A wire network of seven cells at flux 1/10 per square

· 1 2 3 3
4 1 5 3 6
7 7 5 · ·

Equal digits mark the unit squares of one cell, and thin wires follow the cells' outlines. With f = 1/10 flux quanta per square, bound the lowest eigenvalue λ of (−i d/ds − a)², where a is the vector potential along a wire and junctions are Kirchhoff. In a superconductor, λ sets the Little–Parks shift of Tc.

Bounds are rounded outwards (lower ones down, upper ones up). Percentages come from the printed bounds.

From the picture's lower left corner, the junctions are at A(2, 3), B(3, 3), C(1, 2), D(2, 2), E(3, 2), F(5, 2), G(0, 1), H(1, 1), I(2, 1), J(3, 1), K(4, 1), L(2, 0). A ring of length P whose flux is δ from an integer costs at least (2πδ/P)². Share out each wire's kinetic energy among rings:

cells enclosed | wires | P | flux | level | share | share×level ≥
4 | CG CH GH | 4 | 1/10 | π²/400 | 3/10 | 0.0074
6 | FK FK′ | 4 | 1/10 | π²/400 | 2/5 | 0.0098
1, 4 | AC AD CG DI GH HI | 8 | 3/10 | 9π²/1600 | 1/10 | 0.0055
1, 7 | AC AD CH DI GH GL IL | 10 | 2/5 | 4π²/625 | 1/10 | 0.0063
2, 3 | AB AD BF DE EJ FK′ JK | 10 | 2/5 | 4π²/625 | 1/5 | 0.0126
3, 5 | BE BF DE DI FK′ IL JK JL | 12 | 1/2 | π²/144 | 3/10 | 0.0205
3, 6 | BE BF EJ FK JK | 8 | 2/5 | π²/100 | 3/10 | 0.0296
4, 7 | CG CH GL HI IL | 8 | 3/10 | 9π²/1600 | 3/10 | 0.0166
1, 2, 4 | AB AC BE CG DE DI GH HI | 10 | 2/5 | 4π²/625 | 1/5 | 0.0126
1, 2, 5 | AB AC BE CH EJ HI IL JL | 10 | 1/2 | π²/100 | 1/10 | 0.0098
1, 4, 7 | AC AD CG DI GL IL | 10 | 1/2 | π²/100 | 1/10 | 0.0098
1, 5, 7 | AC AD CH DE EJ GH GL JL | 12 | 3/5 | π²/225 | 1/5 | 0.0087
2, 3, 5 | AB AD BF DI FK′ IL JK JL | 12 | 3/5 | π²/225 | 1/10 | 0.0043
2, 3, 6 | AB AD BF DE EJ FK JK | 10 | 1/2 | π²/100 | 1/10 | 0.0098
2, 5, 7 | AB AD BE DI EJ GH GL HI JL | 12 | 1/2 | π²/144 | 1/10 | 0.0068

No wire's shares may exceed 1 in all, and each wire collects share×level from every ring through it. The phase θ is for later.

wire | cells beside it | ℓ | θ = 2πf∫x dy | share used | cost per probability
AB | 2 | 1 | 0 | 4/5 | 0.0126 + 0.0126 + 0.0098 + 0.0043 + 0.0098 + 0.0068 = 0.0559
AC | 1 | 2 | −π/5 | 4/5 | 0.0055 + 0.0063 + 0.0126 + 0.0098 + 0.0098 + 0.0087 = 0.0527
AD | 1, 2 | 1 | −2π/5 | 1 | 0.0055 + 0.0063 + 0.0126 + 0.0098 + 0.0087 + 0.0043 + 0.0098 + 0.0068 = 0.0638
BE | 2, 3 | 1 | −3π/5 | 1 | 0.0205 + 0.0296 + 0.0126 + 0.0098 + 0.0068 = 0.0793
BF | 3 | 3 | −π | 1 | 0.0126 + 0.0205 + 0.0296 + 0.0043 + 0.0098 = 0.0768
CG | 4 | 2 | 0 | 1 | 0.0074 + 0.0055 + 0.0166 + 0.0126 + 0.0098 = 0.0519
CH | 1, 4 | 1 | −π/5 | 1 | 0.0074 + 0.0063 + 0.0166 + 0.0098 + 0.0087 = 0.0488
DE | 2, 5 | 1 | 0 | 1 | 0.0126 + 0.0205 + 0.0126 + 0.0087 + 0.0098 = 0.0642
DI | 1, 5 | 1 | −2π/5 | 1 | 0.0055 + 0.0063 + 0.0205 + 0.0126 + 0.0098 + 0.0043 + 0.0068 = 0.0658
EJ | 3, 5 | 1 | −3π/5 | 1 | 0.0126 + 0.0296 + 0.0098 + 0.0087 + 0.0098 + 0.0068 = 0.0773
FK | 6 | 2 | −π | 4/5 | 0.0098 + 0.0296 + 0.0098 = 0.0492
FK′ | 3, 6 | 2 | −4π/5 | 1 | 0.0098 + 0.0126 + 0.0205 + 0.0043 = 0.0472
GH | 4, 7 | 1 | 0 | 1 | 0.0074 + 0.0055 + 0.0063 + 0.0126 + 0.0087 + 0.0068 = 0.0473
GL | 7 | 3 | 0 | 4/5 | 0.0063 + 0.0166 + 0.0098 + 0.0087 + 0.0068 = 0.0482
HI | 1, 7 | 1 | 0 | 4/5 | 0.0055 + 0.0166 + 0.0126 + 0.0098 + 0.0068 = 0.0513
IL | 5, 7 | 1 | −2π/5 | 1 | 0.0063 + 0.0205 + 0.0166 + 0.0098 + 0.0098 + 0.0043 = 0.0673
JK | 3 | 1 | 0 | 1 | 0.0126 + 0.0205 + 0.0296 + 0.0043 + 0.0098 = 0.0768
JL | 5 | 2 | −3π/5 | 4/5 | 0.0205 + 0.0098 + 0.0087 + 0.0043 + 0.0068 = 0.0501

The cheapest wire bounds the whole, so λ ≥ 0.0472, set by FK′. From above, London's trial state has constant modulus. If its phase winds (0, 0, 0, 0, 0, 0, 0) times around the cells, its loop currents 2πj obey Kirchhoff's equations, with lengths as resistances and winding − flux as the source:

6j₁ − j₂ − j₄ − j₅ − j₇ = −1/5
−j₁ + 4j₂ − j₃ − j₅ = −1/10
−j₂ + 8j₃ − j₅ − 2j₆ = −3/10
−j₁ + 4j₄ − j₇ = −1/10
−j₁ − j₂ − j₃ + 6j₅ − j₇ = −1/5
−2j₃ + 4j₆ = −1/10
−j₁ − j₄ − j₅ + 6j₇ = −1/5

Thus j ≈ (−0.08502, −0.08656, −0.07472, −0.06442, −0.08649, −0.06236, −0.07266), and Σj×(right side) ≈ 0.09258. Times 4π², over the total length 27, this gives λ ≤ 0.1354. The windings (0, 0, 1, 0, 0, 0, 0) give the next-lowest value, 0.1454.

Solving on each wire gives an exact count. The levels below k² number Σ⌊kℓ/π⌋ plus the negative pivots of the Hermitian matrix with diagonal Σ cot kℓ and off-diagonals −Σexp(iθ)/sin kℓ.

Here every kℓ is below π, so only the pivots count.

k | pivots, A to L | count
0.3355 | 7.00, 5.05, 4.92, 6.78, 4.64, 2.68, 4.20, 2.90, 3.10, 4.05, 0.282, 0.0017 | 0
0.3356 | 6.99, 5.05, 4.92, 6.78, 4.64, 2.68, 4.20, 2.89, 3.10, 4.05, 0.279, −0.0048 | 1

The count gives 0.112560 ≤ λ ≤ 0.112628. The rings reach 42% of that upper bound, and London's exceeds it by 20%.

The three methods at this and other fields:

flux f | rings' bound, best shares | λ | London's bound | windings
1/12 | 0.0428 | 0.0899 to 0.0900 | 0.0941 | (0, 0, 0, 0, 0, 0, 0)
1/10 | 0.0494 | 0.112560 to 0.112628 | 0.136 | (0, 0, 0, 0, 0, 0, 0)
1/6 | 0.0672 | 0.137 to 0.138 | 0.186 | (1, 0, 1, 0, 0, 0, 0)
1/4 | 0.0594 | 0.140 to 0.141 | 0.215 | (1, 0, 1, 0, 0, 0, 1)
1/3 | 0.0530 | 0.174 to 0.175 | 0.193 | (1, 0, 1, 0, 1, 0, 1)
5/12 | 0.0495 | 0.165 to 0.166 | 0.240 | (1, 0, 2, 0, 1, 0, 1)
1/2 | 0.0899 | 0.173 to 0.174 | 0.284 | (1, 0, 2, 1, 1, 0, 1)